Free energy of the spin-½ anisotropic XY ferromagnet in a field on the trellis lattice at T = 6

The infinite trellis lattice has sites A and B in each cell (x,y). The bonds are A–A(1,0), A–B, A–B(−1,0), A–B(0,−1), B–B(1,0) and their translates, where a bare letter means cell 0. Each site has Pauli matrices X, Y, Z, and H is the sum of −2 XᵢXⱼ − YᵢYⱼ over bonds and −3 Zᵢ over sites. Bound f = −T ln tr e^(−H/T) per site.

Bounds are rounded outwards (lower ones down, upper ones up). Gaps and their scale Δ come from the printed numbers, and Δ is rounded up.

Cover the lattice with copies of a tile of N sites. The product of their Gibbs states gives Nf ≤ −T ln tr e^(−H_tile/T) + ⟨cut bonds⟩ (Gibbs–Bogoliubov). For a lower bound, put bonds related by H's symmetries in one class, and divide each coupling in the tile by the share of its class that the tiles keep. H is then the mean of that tiling's symmetric images, and as f is concave in H, Nf is at least the scaled tile's free energy.

The tile 1 = A, 2 = B has these levels.
even number of ↓: on ↑↑, ↓↓, [−6, −1; −1, 6] gives −√37, √37
odd number of ↓: on ↑↓, ↓↑, [0, −3; −3, 0] gives −3, 3
The trace is e^(1.0138) + e^(1/2) + e^(−1/2) + e^(−1.014) ≈ 5.374, and the cut bonds average zero, so f ≤ −5.0447. It lacks a class of bond, and so gives no lower bound.

The tile 1 = B(−1,0), 2 = A, 3 = B, 4 = A(1,0), repeated by (2,0) and (0,1), has these levels.
even number of ↓: −13.347, −9.022, −3, 0.004, 3 (×2), 7.040, 12.325
odd number of ↓: the characteristic polynomial has the factor E⁴ + 6E³ − 144E² − 414E − 137, and the levels are −14.155, −√37, −3, −2.328, −0.383, √37, 9, 10.866
With them unrounded, the trace is e^(2.36) + e^(2.22) + e^(1.50) + e^(1.01) + 2e^(1/2) + … ≈ 36.322, so f ≤ −5.3886.

These are the bounds from the most compact tiles found, with times that leave out that search.
N | bonds kept | f ≥ | f ≤ | time
2 | 1 of 5 | – | −5.0447 | <0.01 s
4 | 5 of 10 | – | −5.3886 | <0.01 s
6 | 9 of 15 | – | −5.5123 | 0.01 s
8 | 13 of 20 | – | −5.5747 | 0.02 s
10 | 17 of 25 | −6.4917 | −5.5783 | 0.5 s

Now order the sites by y, then x, then letter. Give each a shield, a few earlier sites, and let h be its bonds to earlier sites plus its field. By strong subadditivity, f is at least the mean over sites of ⟨h⟩ − T[S(site and shield) − S(shield)]. Each term alone is at least −T ln λmax(R), where R is e^(−h/T) traced over the site.
A has the earlier neighbours B(−1,0), A(−1,0), B(0,−1), and R has eigenvalues 2.383 (×2), 2.422 (×2), 2.530, 2.623, 3.498, 3.514. Its shield then grows by B(1,−1).
B has the earlier neighbours A, B(−1,0), and R has eigenvalues 2.255, 2.372, 2.744, 2.861. Its shield then grows by B(1,−1), B(2,−1).
So −3 ln(3.514 × 2.861) gives f ≥ −6.93. The Markov entropy decomposition instead minimizes that mean over density matrices that agree wherever their images under H's symmetries overlap, with shields grown to k sites. Its gap to the best tiling's f ≤ −5.5783 is given relative to Δ = 1.97, the most that the best lower bound lets f lie below −T ln 2.
k | unknown averages | f ≥ | gap/Δ | time
2 | 63 | −6.3217 | 38% | 0.1 s
3 | 101 | −6.2430 | 34% | 0.1 s
4 | 412 | −6.1271 | 28% | 0.8 s

These are some uncertified averages in the density matrices that attain those bounds.
average | k = 2 | k = 3 | k = 4
⟨XX⟩ on A, A(1,0) | 0.526 | 0.554 | 0.556
⟨YY⟩ on A, A(1,0) | 0.129 | 0.108 | 0.100
⟨XX⟩ on A, B | 0.594 | 0.571 | 0.572
⟨YY⟩ on A, B | 0.118 | 0.106 | 0.107
⟨XX⟩ on A, B(0,−1) | 0.606 | 0.567 | 0.504
⟨YY⟩ on A, B(0,−1) | 0.104 | 0.095 | 0.109
⟨Z⟩ on A | 0.306 | 0.309 | 0.313
⟨XX⟩ on B(−1,0), B(0,−1) | 0.811 | 0.582 | 0.457
⟨XX⟩ on A(−1,0), B(0,−1) | 0.673 | 0.811 | 0.540

With translations as the only lattice symmetry, k = 3 gives −6.2646. For comparison, the high-temperature series −T ln 2 − (43/4)T⁻¹ − 9T⁻² + (405/8)T⁻³ is no bound. It is set beside the bounds on f here.
T | k = 3 ≥ | tiles ≤ | series
24 | −17.149 | −17.006 | −17.095
12 | −9.366 | −9.059 | −9.247
6 | −6.243 | −5.578 | −5.966
3 | −5.581 | −4.453 | −4.788
3/2 | −5.568 | −4.236 | 2.794